The order of the low levels of H₇⁵⁺ (pentagonal bipyramid, R = 2 bohr)

Two electrons move in the continuum around fixed nuclei: H(1) and H(2) are the poles of a pentagonal bipyramid with every edge R, and H(3), H(4), H(5), H(6) and H(7) go round its equator, where R = 2. In atomic units Ĥ = h₁ + h₂ + 1/r₁₂, with h = −∇²/2 − 1/r_H(1) − 1/r_H(2) − 1/r_H(3) − 1/r_H(4) − 1/r_H(5) − 1/r_H(6) − 1/r_H(7). Energies omit the nuclear repulsion, 15·1/2 + 1/2.103 + 5·1/3.236 ≈ 9.521. The point group is D5h, with H(1) at (0, 0, 1.05) and H(3) at (1.70, 0, 0) and the others placed by symmetry. Levels are numbered 1¹A₁′, 2¹A₁′, … in each sector. How much of their order can be proved?

Bounds are rounded outwards (lower ones down, upper ones up). Gaps come from the printed numbers.

The states of h below −1.16 are counted by the eigenvalues above 1 of its Birman–Schwinger kernel. Expanding that in 1428 Sturmians, with a bound on the rest, shows that eigenvalue number 27 is at most 0.967, so there are only 26: 5×a₁′ + 3×e₁′ + 3×a₂″ + 3×e₂′ + 2×e₁″ + e₂″. Gaussian orbitals |i⟩ approximate those, and e₁′ + a₂″ + e₂′ + a₁′ + e₁″ more allow for correlation. Bounds on their residuals prove h ≥ Σ eᵢ|i⟩⟨i| − 1.16(1 − P), where P projects on all 34. These are the main ones used below, with their radius about the centre of charge, their mean inverse distance from each kind of centre (which shows where they sit) and their e:

orbital | √⟨r²⟩ | ⟨1/r_H(1)⟩ | ⟨1/r_H(3)⟩ | e
1a₁′ | 1.35 | 0.81 | 0.58 | −3.860
1e₁′ | 1.79 | 0.55 | 0.61 | −3.090
1a₂″ | 1.61 | 0.93 | 0.48 | −2.973
2a₁′ | 2.05 | 0.67 | 0.54 | −2.473
1e₂′ | 2.1 | 0.47 | 0.60 | −2.411
3a₁′ | 2.4 | 0.56 | 0.41 | −2.047
1e₁″ | 2.3 | 0.50 | 0.43 | −2.000

Without repulsion a configuration has its bare energy, the sum of its e. A state with an electron outside P is only known to lie above −3.860 − 1.16 = −5.020, a ceiling on every bound from these orbitals. Bazley's projection restores part of the repulsion: by Cauchy–Schwarz, 1/r₁₂ is at least the operator that is (Q r₁₂ Q)⁻¹ on a set Q of configurations and 0 elsewhere, so that replacement lowers every level. Here Q holds all 1156 products, and the true Ĥ in the same space gives upper bounds (49 s). Each gap is relative to the level's distance below the one-electron ion at −3.859.

level | leading configuration (uncertified) | its bare energy | lower | upper | gap
1¹A₁′ | (1a₁′)² 96% | −3.860 − 3.860 = −7.720 | −7.083 | −7.059 | 0.75%
1³E₁′ | 1a₁′ 1e₁′ 99% | −3.860 − 3.090 = −6.950 | −6.500 | −6.490 | 0.38%
1³A₂″ | 1a₁′ 1a₂″ 99% | −3.860 − 2.973 = −6.833 | −6.351 | −6.340 | 0.44%
1¹E₁′ | 1a₁′ 1e₁′ 96% | −3.860 − 3.090 = −6.950 | −6.334 | −6.300 | 1.4%
1¹A₂″ | 1a₁′ 1a₂″ 95% | −3.860 − 2.973 = −6.833 | −6.166 | −6.124 | 1.9%
1³A₁′ | 1a₁′ 2a₁′ 98% | −3.860 − 2.473 = −6.333 | −5.879 | −5.859 | 1.0%
1¹E₂′ | 1a₁′ 1e₂′ 63% | −3.860 − 2.411 = −6.271 | −5.870 | −5.860 | 0.50%
2¹A₁′ | 1a₁′ 2a₁′ 71% | −3.860 − 2.473 = −6.333 | −5.853 | −5.825 | 1.4%
1³E₂′ | 1a₁′ 1e₂′ 98% | −3.860 − 2.411 = −6.271 | −5.827 | −5.809 | 0.92%
1³A₂′ | (1e₁′)² 99% | −3.090 − 3.090 = −6.180 | −5.736 | −5.725 | 0.59%
1¹E₁″ | 1e₁′ 1a₂″ 78% | −3.090 − 2.973 = −6.063 | −5.614 | −5.604 | 0.57%
2¹E₂′ | (1e₁′)² 61% | −3.090 − 3.090 = −6.180 | −5.609 | −5.559 | 2.9%
1³E₁″ | 1e₁′ 1a₂″ 98% | −3.090 − 2.973 = −6.063 | −5.595 | −5.582 | 0.75%
3¹A₁′ | (1e₁′)² 70% | −3.090 − 3.090 = −6.180 | −5.591 | −5.543 | 2.9%
2³A₁′ | 1a₁′ 3a₁′ 97% | −3.860 − 2.047 = −5.907 | −5.497 | −5.482 | 0.92%
4¹A₁′ | 1a₁′ 3a₁′ 70% | −3.860 − 2.047 = −5.907 | −5.484 | −5.448 | 2.3%
2³E₁″ | 1a₁′ 1e₁″ 97% | −3.860 − 2.000 = −5.860 | −5.441 | −5.427 | 0.89%
2¹E₁″ | 1a₁′ 1e₁″ 75% | −3.860 − 2.000 = −5.860 | −5.374 | −5.341 | 2.2%
5¹A₁′ | (1a₂″)² 70% | −2.973 − 2.973 = −5.946 | −5.312 | −5.269 | 3.0%

The same calculation puts every other level at −5.212 or above, so exactly 6·1 + 5·2 + 4·3 + 4·6 = 52 states lie lower, counting each level's spin and spatial degeneracy. The proved order is 1¹A₁′ < 1³E₁′ < 1³A₂″ < 1¹E₁′ < 1¹A₂″ < {1³A₁′, 1¹E₂′} < {2¹A₁′, 1³E₂′} < 1³A₂′ < {1¹E₁″, 2¹E₂′, 1³E₁″, 3¹A₁′} < {2³A₁′, 4¹A₁′} < 2³E₁″ < 2¹E₁″ < 5¹A₁′, with chains of overlapping enclosures in braces. Within braces, 1¹E₁″ lies below 1³E₁″ and 3¹A₁′. Repulsion puts 1¹E₁″ below 3¹A₁′, although 1e₁′ 1a₂″ starts 0.117 above (1e₁′)².

Separate Temple–Lehmann bounds with correlated Gaussians narrow 1¹A₁′ to [−7.0631315, −7.0630594], 1³E₁′ to [−6.491976, −6.491785] and 1³A₂″ to [−6.3415821, −6.3415174].

Where one configuration makes up at least half of both a triplet and a singlet of the same symmetry, the best of these enclosures test Hund's rule. The means are those of the pure configuration in each spin:

configuration | levels | ⟨r₁₂⟩ | ⟨1/r₁₂⟩ | singlet − triplet | lower level
1a₁′ 1e₁′ | 1³E₁′, 1¹E₁′ | 2.39, 1.79 | 0.474, 0.709 | [0.157785, 0.191976] | triplet
1a₁′ 1a₂″ | 1³A₂″, 1¹A₂″ | 2.23, 1.66 | 0.507, 0.787 | [0.1755174, 0.2175821] | triplet
1a₁′ 2a₁′ | 1³A₁′, 2¹A₁′ | 2.33, 2.22 | 0.487, 0.629 | [0.006, 0.054] | triplet
1a₁′ 1e₂′ | 1³E₂′, 1¹E₂′ | 2.38, 2.32 | 0.475, 0.553 | [−0.061, −0.033] | singlet
1e₁′ 1a₂″ | 1³E₁″, 1¹E₁″ | 2.29, 2.25 | 0.495, 0.542 | [−0.032, −0.009] | singlet
1a₁′ 3a₁′ | 2³A₁′, 4¹A₁′ | 2.61, 2.54 | 0.444, 0.537 | [−0.002, 0.049] | undecided
1a₁′ 1e₁″ | 2³E₁″, 2¹E₁″ | 2.55, 2.51 | 0.452, 0.504 | [0.053, 0.100] | triplet